Exact dimer ground states of a spin-½ chain with two dimers per cell

Each cell n ∈ ℤ has spins aₙ, bₙ, cₙ and dₙ of length ½ (ħ = 1), in that order. With Tₙ = aₙ + bₙ and Uₙ = cₙ + dₙ,

H = D + λV, D = Σₙ [0.5 Tₙ² + 0.5 Uₙ²], V = Σₙ [dₙ·Tₙ₊₁ + cₙ·Tₙ + bₙ₊₁·Uₙ + dₙ₊₁·Uₙ].

Singlets on these dimers have energy 0. Bracket the range −λ₋ ≤ λ ≤ λ₊ in which no state is lower.

Bounds are rounded outwards (lower ones down, upper ones up). Percentages come from the printed bounds.

If C is a spin, or a sum of spins, outside a dimer of total spin T, and has length at most ℓ, then −r T²/2 ≤ C·T ≤ ℓ T²/2, with r = 1 for ℓ = ½ and ℓ + 1 otherwise, the triplet being the worst case. H ≥ 0 as long as each dimer's term in D pays for its terms in λV.

For λ > 0, the terms of V, grouped by dimer, obey (dₙ₋₁ + cₙ)·Tₙ ≥ −2 Tₙ²/2 and (bₙ₊₁ + dₙ₊₁)·Uₙ ≥ −2 Uₙ²/2, so λ₊ ≥ 1/2. H is also the sum of the translates of

0.3 T₂² + 0.2 T₃² + 0.2 U₁² + 0.3 U₂² + λ[0.2 d₁·T₂ + 0.8 d₂·T₃ + 0.9 c₂·T₂ + 0.1 c₃·T₃ + 0.2 b₂·U₁ + 0.8 b₃·U₂ + d₂·U₁],

which on c₁…c₃ first turns negative at |λ| = 0.5724 for total spin ½, 0.5912 for 3/2, 0.7125 for 5/2 and 1.9845 for 7/2 (and no sooner for any other), so λ₊ ≥ 0.572.

Any state with ⟨λV⟩ < 0 wins once |λ| > ⟨D⟩/|⟨V⟩|. Trial states that gained little or nothing are left out. As a product state that repeats every cell, couple a₁ with c₁ to a singlet, so that ⟨a₁·c₁⟩ = −3/4; likewise d₁ with b₂. Per cell this has ⟨D⟩ = 3/2 and ⟨V⟩ = −9/4, so λ₊ ≤ 2/3. The best state of a finite run, with singlets elsewhere, gives λ₊ ≤ 0.6495 on c₁…b₃ (total spin 0), 0.6332 on c₁…d₃ (0) and 0.6324 on c₁…b₄ (0). Matrix-product states of bond dimension χ give λ₊ ≤ 1.5545/2.4719 ≤ 0.6289 (χ = 8) and 1.5410/2.4897 ≤ 0.619 (χ = 16). The shares printed above for c₁…c₃ are rounded, so its optimized bound below is higher. Sharing each term among its copies in a cluster, equally or optimally, gives these lower bounds on λ₊:

best cluster tried of each length | equal shares | optimized | short of 0.619 by | time
c₁…d₂ | 0.465 | 0.4999 | 19% | 0.04 s
b₁…d₂ | 0.465 | 0.4999 | 19% | 0.04 s
c₁…b₃ | 0.445 | 0.572 | 7.6% | 0.04 s
c₁…c₃ | 0.528 | 0.573 | 7.4% | 0.07 s
c₁…d₃ | 0.503 | 0.5909 | 4.5% | 0.2 s
b₁…d₃ | 0.503 | 0.5909 | 4.5% | 0.5 s
c₁…b₄ | 0.511 | 0.600 | 3.1% | 5 s

So 0.6 ≤ λ₊ ≤ 0.619. The lower bound comes from the row c₁…b₄, and the upper from the state with χ = 16, by separate certificates that are not printed.

For λ < 0, the terms of −V, grouped by dimer, obey −(dₙ₋₁ + cₙ)·Tₙ ≥ −Tₙ²/2 and −(bₙ₊₁ + dₙ₊₁)·Uₙ ≥ −Uₙ²/2, so λ₋ ≥ 1.

As a product state that repeats every cell, point a₁, b₁, c₁, d₁ up. Per cell this has ⟨D⟩ = 2 and ⟨V⟩ = 2, so λ₋ ≤ 1. So λ₋ = 1 exactly.